A spin glass with unequal bonds on the kagome lattice, repeating every 12 sites

The infinite kagome lattice consists of the integer points (x, y) with x and y not both even, with metric R² = x² + xy + y². Spins σ = ±1 have H = −Σ J σσ′, with bonds on the pairs at R² = 1. The couplings have periods (4,0) and (0,4). A cell's sites are a (1,0), b (3,0), c (0,1), d (1,1), e (2,1), f (3,1), g (1,2), h (3,2), i (0,3), j (1,3), k (2,3), l (3,3). Two letters name a bond, which may cross into the next cell. Unless listed, J = 1.

Sample 1: J = −1 on aj, bl, cd, fh; J = −2 on cf; J = 2 on ad, ch, hk, jk; J = 3 on ac, ak, bf, bi.
Sample 2: J = −2 on ad, de, hk; J = 2 on aj, cd, ef; J = −3 on jk; J = 3 on cf, ch, dg, fh, kl.
Sample 3: J = −2 on bl; J = 2 on bi, eg, fh, il; J = −3 on ef; J = 3 on ak, bf, ch, hl.
Sample 4: J = −1 on ac, ak, bf, ch, dg, hl; J = −2 on ad, gi, gj; J = 2 on aj, bi, de, jk; J = −3 on hk; J = 3 on bl, ef, eg.

Bound each sample's ground-state energy per cell, E₀, over all configurations of the infinite lattice.

Per cell, E = −S + 2W, where S is the sum of the strengths |J|, and W is that sum over the broken (positive) terms. A loop with a negative product of J is frustrated: it must break a bond. If such loops are weighted so that those through each term add to at most its strength, their total weight is at most W. Those tried here repeat no letter, and loops must close in the infinite lattice.

Sample 1 has S = 37. Its shortest candidates have 3 terms (acd, ajk, bil), and the best weights give W ≥ 3. Breaking aj, bl, cd in every cell would pay for these, but gives efhkjg no break. Allowing up to 6 terms (6 candidates) gives 4.
The certificate puts weight 1 on acd, ajk, bil, efhkjg. So E₀ ≥ −37 + 2·4 = −29.
Setting σ = +1 only on h, k, l, and reversing all spins with each step of (4,0) or (0,4), breaks bl, cd, jk, so W = 4 and E₀ = −29. The shortest loops proved 75% of W. A ground state can break terms with spare strength only at zero density, and here these are ac, ad, ak, be, bf, bi, cf, ch, de, dg, gi, hk, hl, ij, kl.

Sample 2 has S = 42. Its shortest candidates have 3 terms (acd, ajk, deg, hkl), and the best weights give W ≥ 4. Breaking ac, ak, eg, hl in every cell would pay for these, but gives adcfbij no break. Allowing up to 7 terms (16 candidates) gives 6.
The certificate puts weight 1 on acd, ajk, deg, hkl, adcfbij, defhkjg. So E₀ ≥ −42 + 2·6 = −30.
Setting σ = −1 only on b, e, f, h, k, l, and reversing all spins with each step of (4,0), breaks ad, ak, eg, hk, so W = 6 and E₀ = −30. The shortest loops proved 67% of W. Strength is spare on be, bl, cf, ch, dg, ef, fh, gi, il, jk, kl.

Sample 3 has S = 39. Its shortest candidates have 3 terms (bef, bil), and the best weights give W ≥ 3. Breaking be, bi in every cell would pay for these, but gives efhkjg no break. Allowing up to 6, 7, 8 terms (4, 16, 46 candidates) gives 4, 9/2, 5.
The certificate puts weight 2 on bil; 1 on bef, efhkjig, ajgefhlk. So E₀ ≥ −39 + 2·5 = −29.
Setting σ = +1 on the whole cell breaks bl, ef, so W = 5 and E₀ = −29. The shortest loops proved 60% of W. Strength is spare on ac, ad, ak, bf, cd, cf, ch, de, dg, hl.

Sample 4 has S = 39. Its shortest candidates have 3 terms (ajk, bef, cfh, deg), and the best weights give W ≥ 4.
The certificate puts weight 1 on ajk, bef, cfh, deg. So E₀ ≥ −39 + 2·4 = −31.
Setting σ = −1 only on c, d, e, f, g, h breaks ak, be, ch, dg, so W = 4 and E₀ = −31. Strength is spare on ac, ad, aj, bi, bl, cd, de, ef, eg, gi, gj, hk, hl, ij, il, jk, kl.

All this took 0.1 s.